Ground state of a quantum graph with two independent loops and three Dirichlet ends

The wires are AB, AC, BE, CD, CE, DE, AO, BO, DO of length 1. On each, the Hamiltonian is −d²/dx². At an end marked O, ψ = 0. At the vertices A to E, ψ is continuous and its outgoing slopes add up to zero. Bound the lowest level λ₁.

Bounds are rounded outwards (lower ones down, upper ones up), and the tabulated energies are rounded up. Gaps come from the printed bounds.

The total length is 9, and every point has two routes to O that share no wire, so rearrangement onto an interval gives λ₁ ≥ π²/81 ≥ 0.121.

The torsion function w solves −w″ = 1. Its vertex values, named after the vertices, obey Σ(own − neighbour's)/ℓ = Σℓ/2, summed over a vertex's wires, of lengths ℓ:

6A − 2B − 2C = 3
−2A + 6B − 2E = 3
−2A + 6C − 2D − 2E = 3
−2C + 6D − 2E = 3
−2B − 2C − 2D + 6E = 3

So (A, B, C, D, E) = (24, 24, 33, 27, 33)/10.

wire | ℓ | w, with x from the first end | maximum | ∫w | ∫w²
AB | 1 | 12/5 + x/2 − x²/2 | 101/40 at x = 1/2 | 2.483 | 6.17
AC | 1 | 12/5 + 7x/5 − x²/2 | 33/10 at C | 44/15 | 8.67
BE | 1 | 12/5 + 7x/5 − x²/2 | 33/10 at E | 44/15 | 8.67
CD | 1 | 33/10 − x/10 − x²/2 | 33/10 at C | 37/12 | 9.54
CE | 1 | 33/10 + x/2 − x²/2 | 137/40 at x = 1/2 | 3.383 | 11.45
DE | 1 | 27/10 + 11x/10 − x²/2 | 33/10 at E | 37/12 | 9.54
AO | 1 | 12/5 − 19x/10 − x²/2 | 12/5 at A | 1.283 | 2.13
BO | 1 | 12/5 − 19x/10 − x²/2 | 12/5 at B | 1.283 | 2.13
DO | 1 | 27/10 − 11x/5 − x²/2 | 27/10 at D | 43/30 | 2.66

For a positive function, the least value of −w″/w is a lower bound (Barta), so λ₁ ≥ 1/max w ≥ 0.2919. As a trial state, w gives λ₁ ≤ ∫w/∫w² ≈ 21.90/60.96, at most 0.3593.

A bound on λ₂ comes from the trace of the Green function. Between vertices it is the inverse R of the conductance matrix, and 15R has the lower triangle

A: 8
B: 4 8
C: 5 4 11
D: 3 3 6 9
E: 4 5 7 6 11

Setting ψ = 0 at all vertices lowers no level, and reduces Σ1/λₙ by T = Σℓ(Rᵤᵤ + Rᵤᵥ + Rᵥᵥ)/3 = (20 + 24 + 24 + 26 + 29 + 26 + 8 + 8 + 9)/45 = 58/15. It leaves the lowest levels π² and π². So 1/λ₁ ≤ T + 1/π², or λ₁ ≥ 0.2520, and 1/λ₂ ≤ T + 2/π² − 1/0.3593, or λ₂ ≥ 0.777.

The energy of w is 21.90/60.96 ≈ 0.35925, and its variance is 9/60.96 − 0.35925² ≈ 0.0186. Temple's bound is 0.35925 − 0.0186/(0.777 − 0.35925), so λ₁ ≥ 0.3147, above Barta's 0.2919. Each further step solves −v″ = w and replaces w by v. The table gives its energy and variance, and Temple's bound both with λ₂ ≥ 0.777 and with λ₂ ≥ 1.79, which an exact count of levels proves.

step | upper | variance | lower, with 0.777 | with 1.79 | smaller gap/upper | time so far
1 | 0.3593 | 0.0186 | 0.3147 | 0.3462 | 3.6% | <1 ms
2 | 0.3563811 | 0.0001036 | 0.356134 | 0.356308 | 0.021% | 1 ms
3 | 0.35632816 | 2.84×10⁻⁶ | 0.3563214 | 0.3563261 | 0.00058% | 2 ms
4 | 0.3563263613 | 1.04×10⁻⁷ | 0.356326114 | 0.356326288 | 2.1×10⁻⁵% | 4 ms